Cutting a C₂₂H₁₆ dianion with four hexagons into fragments: lower bounds in the Hubbard model

The neutral parent is C₂₂H₁₆, with the SMILES C=Cc1cccc2cc3ccccc3c(-c3ccccc3)c12. Its 22 carbons, numbered in that order, have one π orbital each, and the 25 bonds are 1–2–…–21, 3–22, 7–22, 9–14, 15–22 and 16–21. The Hamiltonian is H = −t Σ hᵢⱼ + U Σ nᵢ↑nᵢ↓, where hᵢⱼ = Σσ (c†ᵢσ cⱼσ + h.c.) hops along a bond. Here t = 1 and U = 3, so energies are in units of t.

We bound E₀, the lowest energy of this finite lattice model with 24 π electrons, using interacting pieces of at most six atoms.

Bounds are rounded outwards (lower ones down, upper ones up, after a tiny safety margin that can shift even round values). Gaps and percentages come from the printed numbers.

From above, the best determinant found, which breaks spin symmetry with |n↑ − n↓| up to 0.70, gives −10.160 and a matrix-product state of bond dimension 300 gives E₀ ≤ −12.838, with a hopping energy of −26.6. For a lower bound, put xᵢ = nᵢ − 1 and qᵢ = xᵢ²/2. Since Σxᵢ = 2, the on-site terms equal 3Σqᵢ + 3, and any multiple μ(Σxᵢ − 2) can be subtracted. If H is cut into pieces, E₀ is at least the sum of their lowest eigenvalues, each taken over all electron numbers N and spins S (Anderson's bound).

Start with the bonds. Each term is shared equally among those of the 25 pieces that contain it. Here μ = 2.4, which leaves a constant of 7.8. Like pieces share a row.

piece | how many | N, S | energy ≥
−h₁₂ + 3q₁ + 1.5q₂ − 2.4x₁ − 1.2x₂ | 1 | 3, 1/2 | −1.701
−h₂₃ + 1.5q₂ + q₃ − 1.2x₂ − 0.8x₃ | 9 | 2, 0 | −1.492
−h₃,₂₂ + q₃ + q₂₂ − 0.8(x₃ + x₂₂) | 6 | 2, 0 | −1.562
−h₄₅ + 1.5(q₄ + q₅) − 1.2(x₄ + x₅) | 9 | 3, 1/2 | −1.451

So E₀ ≥ 7.8 − 1.701 − 9×1.492 − 6×1.562 − 9×1.451 = −29.760. The pieces' ground states disagree: ⟨q₄⟩ is 0.181 in {3, 4} but 0.250 in {4, 5} (the symmetry-averaged trial state has 0.159). Moving a little of a term to the piece where it contributes the higher energy raises the sum.

The next table tunes the shares, then adds a free-electron piece that spans the whole graph (its minimum is −Σ|one-electron levels|), and then lets overlapping pieces trade terms Sᵢ·Sⱼ, xᵢxⱼ and longer hops that cancel in the sum. Each entry has its own tuned μ. A piece that lies inside a larger one is dropped. A linking piece is a bond that those rings miss, with its neighbours if that makes at most six.

pieces | how many | atoms in each | equal | tuned | free piece | trades | gap/hopping energy | seconds
bonds | 25 | 2 | −29.30 | −29.04 | −20.28 | −20.28 | 28% | 5.8
stars (an atom and its neighbours) | 21 | 3–4 | −17.63 | −16.20 | −16.16 | −15.65 | 11% | 9.6
connected triples | 35 | 3 | −19.87 | −18.87 | −17.35 | −16.62 | 14% | 17
hexagons with linking pieces | 6 | 5–6 | −15.53 | −14.76 | −14.64 | −14.30 | 5.5% | 28
connected sets of four | 58 | 4 | −19.61 | −15.67 | −15.64 | −15.05 | 8.3% | 100
bonds with all their neighbours | 24 | 4–6 | −17.59 | −15.27 | −15.27 | −14.47 | 6.1% | 97

For the hexagons with linking pieces, the three steps remove 29%, 4% and 13% of the equal shares' gap.

Here is a whole certificate on the hexagons with linking pieces, with the shares from the column “free piece” rounded. Here μ = 1.05, which leaves a constant of 5.1. A piece's slack is its mean in the trial state less its bound.

piece | copies | N, S | energy ≥ | slack
−h₁₂ − 0.95h₂₃ − 0.4(h₃₄ + h₃,₂₂) + 3(q₁ + q₂) + 2q₃ + 0.45q₄ + 0.5q₂₂ − 1.05(x₁ + x₂) − 0.5x₃ − 0.05x₄ − 0.1x₂₂ | 1 | 5, 1/2 | −2.118 | 0.187
−0.55h₃₄ − 0.45(h₃,₂₂ + h₇,₂₂) − h₄₅ − 0.95h₅₆ − 0.75h₆₇ + q₃ + 2.55q₄ + 3(q₅ + q₆) + 1.8q₇ + 1.45q₂₂ − 0.5x₃ − x₄ − 1.05(x₅ + x₆) − 0.65x₇ − 0.45x₂₂ | 1 | 7, 1/2 | −3.083 | 0.259
−0.65(h₇₈ + h₈₉) − 0.25h₇,₂₂ − 0.2h₉,₁₄ − 0.15(h₁₄,₁₅ + h₁₅,₂₂) + 1.2q₇ + 3q₈ + 1.15q₉ + 0.45q₁₄ + 0.3q₁₅ + 0.55q₂₂ − 0.3x₇ − 0.95x₈ − 0.35x₉ − 0.15x₁₄ − 0.2x₁₅ − 0.25x₂₂ | 1 | 7, 1/2 | −1.528 | 0.377
−0.8h₉,₁₀ − 0.55h₉,₁₄ − (h₁₀,₁₁ + h₁₁,₁₂) − 0.95h₁₂,₁₃ − 0.85h₁₃,₁₄ + 1.85q₉ + 3(q₁₀ + q₁₁ + q₁₂ + q₁₃) + 2.1q₁₄ − 0.6x₉ − 1.05(x₁₀ + x₁₁ + x₁₂ + x₁₃) − 0.75x₁₄ | 1 | 6, 0 | −3.769 | 0.223
−0.6(h₁₄,₁₅ + h₁₅,₂₂) − 0.85h₁₅,₁₆ − 0.2(h₁₆,₁₇ + h₁₆,₂₁) + 0.45q₁₄ + 2.7q₁₅ + 1.4q₁₆ + 0.15(q₁₇ + q₂₁) + 0.5q₂₂ − 0.1x₁₄ − 0.7x₁₅ − 0.3x₁₆ − 0.05(x₁₇ + x₂₁) − 0.15x₂₂ | 1 | 7, 1/2 | −1.846 | 0.384
−0.75(h₁₆,₁₇ + h₁₆,₂₁) − (h₁₇,₁₈ + h₁₈,₁₉ + h₁₉,₂₀ + h₂₀,₂₁) + 1.6q₁₆ + 2.85(q₁₇ + q₂₁) + 3(q₁₈ + q₁₉ + q₂₀) − 0.75x₁₆ − (x₁₇ + x₂₁) − 1.05(x₁₈ + x₁₉ + x₂₀) | 1 | 7, 1/2 | −4.120 | 0.081
−0.05(h₂₃ + h₃₄ + h₅₆ + h₁₂,₁₃ + h₁₆,₁₇ + h₁₆,₂₁) − 0.15(h₃,₂₂ + h₁₃,₁₄ + h₁₅,₁₆) − 0.25(h₆₇ + h₉,₁₄ + h₁₄,₁₅ + h₁₅,₂₂) − 0.35(h₇₈ + h₈₉) − 0.3h₇,₂₂ − 0.2h₉,₁₀ − 0.05(x₃ + x₁₄) − 0.1(x₇ + x₈ + x₉ + x₂₂) − 0.15x₁₅ | 1 | free | −3.343 | 0.358

So E₀ ≥ 5.1 − 2.118 − 3.083 − 1.528 − 3.769 − 1.846 − 4.120 − 3.343 = −14.707. The slacks add up to 1.869, which is this certificate's gap, and 21% of that lies in the piece on {14, 15, 16, 17, 21, 22}. The best entry in the table of all the cuts gives −14.30 ≤ E₀ ≤ −12.838.